Exactly solvable pieces for the spin-3/2 Heisenberg model on the ruby lattice with centred triangles, J = (3/4, 1, 1/2)

Spins 3/2 sit on the infinite ruby lattice with centred triangles. Its 2D cell has eight sites (A1 to A6, B1, B2), and A6(0,1) is A6 shifted by (0,1) cells. Each cell's 18 bonds form three symmetry classes:
class 1, J₁ = 3/4: A1–A2, A1–A5, A2–A5, A3–A4, A3–A6, A4–A6 (making triangles)
class 2, J₂ = 1: A1–A3, A1–A6(0,1), A2–A3(1,0), A2–A4(0,1), A4–A5, A5–A6(1,0) (making hexagons)
class 3, J₃ = 1/2: A1–B2, A2–B2, A3–B1, A4–B1, A5–B2, A6–B1 (spokes, making three-arm stars)
H = Σ J Sᵢ·Sⱼ counts each bond once, with ħ = 1. Bound the ground-state energy per site, e.

Decimal bounds are rounded outwards (lower ones down, upper ones up). Gaps and percentages come from the printed numbers.

Let cₖ be the mean of ⟨S·S⟩ over class k. The classes have 3/4, 3/4 and 3/4 bonds per site, so e = (9/16)c₁ + (3/4)c₂ + (3/8)c₃. An operator inequality on a small piece, averaged over its symmetry copies, constrains c₁, c₂ and c₃ in any state. Minimizing e under such constraints gives a lower bound. A piece's sites are numbered as listed, and a sum of spins shares its letter with its quantum number.

Single bonds allow −15/4 ≤ c₁, c₂, c₃ ≤ 9/4, so e ≥ −405/64, with the optimum c = (−15/4, −15/4, −15/4).

Stars.
(a) On the four-arm star {A1, A2, A3, B2, A6(0,1)}, K = S₂+S₃+S₄+S₅ and T = S₁+K give S₁·K = (1/2)T(T+1) − (1/2)K(K+1) − 15/8, with minimum −21/2 at (K, T) = (6, 9/2) (next −9 at (5, 7/2), then −15/2 at (4, 5/2)). Its bonds 1–2 (class 1), 1–3, 1–5 (class 2) and 1–4 (class 3) give c₁ + 2c₂ + c₃ ≥ −21/2, which the last optimum's −15 violates.
(b) On the five-arm star {A1, A2, A3, A5, B2, A6(0,1)}, K = S₂+…+S₆ and T = S₁+K give S₁·K = (1/2)T(T+1) − (1/2)K(K+1) − 15/8, with minimum −51/4 at (K, T) = (15/2, 6) (next −45/4 at (13/2, 5), then −39/4 at (11/2, 4)). Its bonds 1–2, 1–4 (class 1), 1–3, 1–6 (class 2) and 1–5 (class 3) give 2c₁ + 2c₂ + c₃ ≥ −51/4, which the last optimum's −75/4 violates.
By (a) and (b), e = (3/16)(c₁ + 2c₂ + c₃) + (3/16)(2c₁ + 2c₂ + c₃) ≥ −63/32 − 153/64 = −279/64, now at c = (−9/4, −11/4, −11/4).

Simplices.
(c) On the triangle {A1, A2, A5}, T = S₁+S₂+S₃ gives S₁·S₂ + S₁·S₃ + S₂·S₃ = (1/2)T(T+1) − 45/8, with minimum −21/4 at T = 1/2 (next −15/4 at 3/2, then −5/4 at 5/2). Its three bonds of class 1 give 3c₁ ≥ −21/4, which the last optimum's −27/4 violates.
(d) On the tetrahedron {A1, A2, A5, B2}, T = S₁+S₂+S₃+S₄ gives S₁·S₂ + S₁·S₃ + S₁·S₄ + S₂·S₃ + S₂·S₄ + S₃·S₄ = (1/2)T(T+1) − 15/2, with minimum −15/2 at T = 0 (next −13/2 at 1, then −9/2 at 2). Its bonds 1–2, 1–3, 2–3 (class 1) and 1–4, 2–4, 3–4 (class 3) give 3c₁ + 3c₃ ≥ −15/2, which the last optimum's −15 violates.
The new optimum also rests on a piece of an earlier kind.
(e) On the two-arm star {A1, A3, A6(0,1)}, K = S₂+S₃ and T = S₁+K give S₁·K = (1/2)T(T+1) − (1/2)K(K+1) − 15/8, with minimum −6 at (K, T) = (3, 3/2) (next −9/2 at (2, 1/2), then −7/2 at (3, 5/2)). Its two bonds of class 2 give 2c₂ ≥ −6, which the last optimum's −11/2 satisfies.
By (e), (c) and (d), e = (3/8)(2c₂) + (1/16)(3c₁) + (1/8)(3c₁ + 3c₃) ≥ −9/4 − 21/64 − 15/16 = −225/64, now at c = (−7/4, −3, −3/4).

Complete multipartite pieces gain nothing, as c = (−7/4, −3, −3/4) still satisfies both inequalities kept for these pieces: 2c₁ + 2c₃ ≥ −12, from equal weights on the square {A1, A2, A5, B2} (opposite corners first); and 2c₁ + 2c₂ ≥ −12, from equal weights on the square {A1, A4, A3, A5} (opposite corners first).

Pieces with weighted inner bonds.
(f) On the 5-site piece {A1, A3, A6(0,1), A2, A5}, K = S₄+S₅, L = S₂+S₃+K and T = S₁+L give 4S₁·L + 3S₄·S₅ = 2T(T+1) − 2L(L+1) + (3/2)K(K+1) − 75/4, with minimum −153/4 at (K, L, T) = (1, 4, 5/2) and (2, 5, 7/2) (next −141/4 at (0, 3, 3/2) and (3, 6, 9/2)). Its bonds 1–4, 1–5, 4–5 (class 1) and 1–2, 1–3 (class 2), counted with their weights, give 11c₁ + 8c₂ ≥ −153/4, which the last optimum's −173/4 violates.
(g) On the 6-site piece {A1, A3, A6(0,1), A2, A5, B2}, K = S₄+S₅+S₆, L = S₂+S₃+K and T = S₁+L give 5S₁·L + 3(S₄·S₅ + S₄·S₆ + S₅·S₆) = (5/2)T(T+1) − (5/2)L(L+1) + (3/2)K(K+1) − 105/4, with minimum −105/2 at (K, L, T) = (3/2, 9/2, 3) and (5/2, 11/2, 4) (next −99/2 at (1/2, 7/2, 2) and (7/2, 13/2, 5)). Its bonds 1–4, 1–5, 4–5 (class 1), 1–2, 1–3 (class 2) and 1–6, 4–6, 5–6 (class 3), counted with their weights, give 13c₁ + 10c₂ + 11c₃ ≥ −105/2, which the last optimum's −61 violates.
By (e), (f) and (g), e = (39/242)(2c₂) + (21/1936)(11c₁ + 8c₂) + (3/88)(13c₁ + 10c₂ + 11c₃) ≥ −117/121 − 3213/7744 − 315/176 = −24561/7744, now at c = (−57/44, −3, −249/484).

Trial states give upper bounds.
Point the spins in a plane, with A1 at 0°, A2 at 60°, A3 at 180°, A4 at 30°, A5 at 210°, A6 at 330°, B1 at 180°, B2 at 210°, and turn them by 60° and 210° per cell along the two axes. Then c₁ = (3/4)cos 60° + (3/2)cos 150°, c₂ = (9/4)cos 180° and c₃ = (3/4)cos 0° + (3/2)cos 150°, so e ≤ −2.4131.
Put A3, A5, B1 and B2 down and A1, A2, A4 and A6 up, reversing with each step along the second axis. Then 4 of 6, 6 of 6 and 4 of 6 bonds are antiparallel, so c = (−3/4, −9/4, −3/4) and e ≤ −153/64 < −2.3906.
On each antiparallel bond, with i up and j down, now apply exp(−2iθ SˣᵢSʸⱼ), and write s = sin θ, u = cos θ. These gates commute, and a partner of spin S shortens a site's mean spin by u^(2S). Summing 2S over a site's partners gives m = 12 (A1, A2, A3, A4, A5, A6) and 6 (B1, B2). With g = uᵐ⁻¹, a gated bond's ⟨S·S⟩ is multiplied by gᵢgⱼ + s(gᵢ + gⱼ), and any other's by u^(2S) for each partner that its ends don't share:
  c₁ = (3/4)u¹² − (3/2)u²² − 3su¹¹
  c₂ = −(9/4)u²² − (9/2)su¹¹
  c₃ = (3/4)u⁶ − (3/2)u¹⁶ − (3/2)su⁵ − (3/2)su¹¹
At s = 0.1, c ≈ (−0.92076, −2.44031, −0.94460) and e ≤ −2.7023.

Each row keeps the pieces above it, except in the last column. Gaps run from the exact fractions above to the −2.7023 of the gated state, relative to its magnitude.
pieces added | inequalities kept for these pieces (the strongest for each left side) | e ≥ | gap | e ≥ from these and single bonds
single bonds | 6 | −6.3282 | 134% | −6.3282
stars | 14 | −4.3594 | 61% | −4.3594
simplices | 3 | −3.5157 | 30% | −4.0782
complete multipartite pieces | 2 | −3.5157 | 30% | −5.4844
pieces with weighted inner bonds | 132 | −3.1717 | 17% | −3.4134
The last column also rests on:
  for simplices, e = (3/4)c₂ + (1/16)(3c₁) + (1/8)(3c₁ + 3c₃) ≥ −45/16 − 21/64 − 15/16 = −261/64
  for complete multipartite pieces, e = (9/16)c₂ + (3/16)(2c₁ + 2c₃) + (3/32)(2c₁ + 2c₂) ≥ −135/64 − 9/4 − 9/8 = −351/64
  for pieces with weighted inner bonds, e = (39/121)c₂ + (21/1936)(11c₁ + 8c₂) + (3/88)(13c₁ + 10c₂ + 11c₃) ≥ −585/484 − 3213/7744 − 315/176 = −2403/704
Of the inequalities kept in all rows together, 142 aren't printed above, as no bound in the table needs them.

So −3.1717 ≤ e ≤ −2.7023. The gated state leaves slack 1.1194 in (e), 8.5992 in (f) and 5.7364 in (g). Multiplied by 39/242, 21/1936 and 3/88, that is 38%, 20% and 42% of the gap of 0.4694. With e ≤ −2.7023, single bonds and the lettered inequalities force −1.750 ≤ c₁ ≤ 1.696; −3.000 ≤ c₂ ≤ −1.915; c₃ ≤ 0.738.

Varying J₃ alone also uses:
  3c₁ + 9c₃ ≥ −18, from weights 3 (1–2, 1–3, 1–4) and 1 (2–3, 2–4, 3–4) on the tetrahedron {B1, A3, A4, A6}
  9c₁ + 21c₃ ≥ −81/2, from weights 7 (1–2, 1–3, 1–4) and 3 (2–3, 2–4, 3–4) on the tetrahedron {B1, A3, A4, A6}
  3c₁ + 2c₂ + 3c₃ ≥ −12, from weights 1 (1–2, 1–3, 1–4, 1–5, 1–6, 4–5, 4–6, 5–6) on the 6-site piece {A1, A3, A6(0,1), A2, A5, B2}
The bound is then a broken line:
J₃ | optimal c | e ≥
0 to 33/52 | (−57/44, −3, −249/484) | −2097/704 − (747/1936)J₃
33/52 to 3/4 | (−1/4, −3, −7/4) | −153/64 − (21/16)J₃
3/4 to 7/4 | (−1/8, −3, −15/8) | −297/128 − (45/32)J₃
7/4 to 2 | (3/4, −3, −9/4) | −117/64 − (27/16)J₃